Four strictly correlated electrons in a dot of 12 squares

In the continuous plane, the density ρ is constant on unit squares, listed with their lowest corners: A (0,0) 0.1, B (1,0) 0.5, C (2,0) 0.2, D (0,1) 0.5, E (1,1) 0.3, F (2,1) 0.4, G (0,2) 0.2, H (1,2) 0.5, J (2,2) 0.5, K (0,3) 0.3, L (1,3) 0.3, M (2,3) 0.2. Pairs at distance d repel with w = 1/d. V is the least mean repulsion of any plan, a joint distribution of the 4 positions with density ρ.

Bounds on V are rounded outwards (lower ones down, upper ones up). Gaps come from the printed numbers.

With ∫rρ = (6.2, 8) and ∫r²ρ ≈ 32.87, the mean d² of a pair is at most (2/3)(32.87 − 102.44/4) = 4.84, which would need a fixed centre of mass. As w is falling and convex in d², V ≥ 2.727.

A plan on cell centres becomes a continuous one, with the same distances, when all particles slide together across their cells. This one gives V ≤ 3.325:
probability | cells | d² | repulsion, rounded
0.1 | AEJL | 2, 8, 10, 2, 4, 2 | 0.7071 + 0.3536 + 0.3162 + 0.7071 + 0.5000 + 0.7071 = 3.2911
0.1 | BDHM | 2, 4, 10, 2, 8, 2 | 0.7071 + 0.5000 + 0.3162 + 0.7071 + 0.3536 + 0.7071 = 3.2911
0.2 | BDJL | 2, 5, 9, 5, 5, 2 | 0.7071 + 0.4472 + 0.3333 + 0.4472 + 0.4472 + 0.7071 = 3.0891
0.2 | BFHK | 2, 4, 10, 2, 8, 2 | 0.7071 + 0.5000 + 0.3162 + 0.7071 + 0.3536 + 0.7071 = 3.2911
0.2 | CEGJ | 2, 8, 4, 2, 2, 4 | 0.7071 + 0.3536 + 0.5000 + 0.7071 + 0.7071 + 0.5000 = 3.4749
0.1 | DFHK | 4, 2, 4, 2, 8, 2 | 0.5000 + 0.7071 + 0.5000 + 0.7071 + 0.3536 + 0.7071 = 3.4749
0.1 | DFHM | 4, 2, 8, 2, 4, 2 | 0.5000 + 0.7071 + 0.3536 + 0.7071 + 0.5000 + 0.7071 = 3.4749

For a lower bound, take any plan and round each coordinate up or down at random, independently and without bias, to a mesh of spacing h. That adds a variance of h²/6 on average, so if w″ ≤ κ the repulsion rises by at most κh²/6 for each pair and axis, or 2κh² in all. Lowering 1/d to (3c² − d²)/(2c³) for d < c makes κ = 2/c³. Whatever the plan, each cell's weight goes equally to its corners, giving node occupations m. So for any potential u on the nodes, the rounded plan costs at least the mesh bound, Σmu + min(repulsion − Σu), minimized over all their configurations. For h = 1 and c = 2.1, with an optimal u rounded:
y = 0, x = 0, 1, 2, 3: m = 0.025, 0.15, 0.175, 0.05; u = 0, 0.18, 0.217, 0.047
y = 1, x = 0, 1, 2, 3: m = 0.15, 0.35, 0.35, 0.15; u = 0.262, 0.572, 0.605, 0.318
y = 2, x = 0, 1, 2, 3: m = 0.175, 0.375, 0.425, 0.225; u = 0.363, 0.724, 0.77, 0.467
y = 3, x = 0, 1, 2, 3: m = 0.125, 0.325, 0.375, 0.175; u = 0.264, 0.574, 0.607, 0.32
y = 4, x = 0, 1, 2, 3: m = 0.075, 0.15, 0.125, 0.05; u = 0.005, 0.184, 0.219, 0.049
Rounded down, Σmu is 1.8946 and the minimum is 0.8332, with particles at (1, 1), (2, 2), (2, 2) and (0, 4).

Finer meshes, with upper bounds from sliding plans across cells of side h (the best of which stands for V in gap/V), give
h | nodes | c | mesh bound | 2κh², rounded up | V ≥ | V ≤ | gap/V | time
1 | 20 | 2.1 | 2.727 | 0.432 | 2.295 | 3.325 | 33% | 0.05 s
1/2 | 63 | 1.8 | 2.928 | 0.172 | 2.756 | 3.103 | 11% | 0.8 s
1/3 | 130 | 1.7 | 2.980 | 0.091 | 2.889 | 3.076 | 6.1% | 9 s

Averages over the finest plan (uncertified):
one electron in | the others' centre | nearest neighbour
A, around (0.5, 0.5) | (1.9, 2.4) | 1.9
B, around (1.5, 0.5) | (1.6, 2.5) | 1.7
C, around (2.5, 0.5) | (1.3, 2.4) | 1.8
D, around (0.5, 1.5) | (1.9, 2.2) | 1.7
E, around (1.5, 1.5) | (1.6, 2.1) | 1.5
F, around (2.5, 1.5) | (1.3, 2.2) | 1.6
G, around (0.5, 2.5) | (1.9, 1.7) | 1.6
H, around (1.5, 2.5) | (1.6, 1.9) | 1.5
J, around (2.5, 2.5) | (1.2, 1.8) | 1.6
K, around (0.5, 3.5) | (1.8, 1.6) | 1.8
L, around (1.5, 3.5) | (1.6, 1.4) | 1.7
M, around (2.5, 3.5) | (1.3, 1.5) | 1.7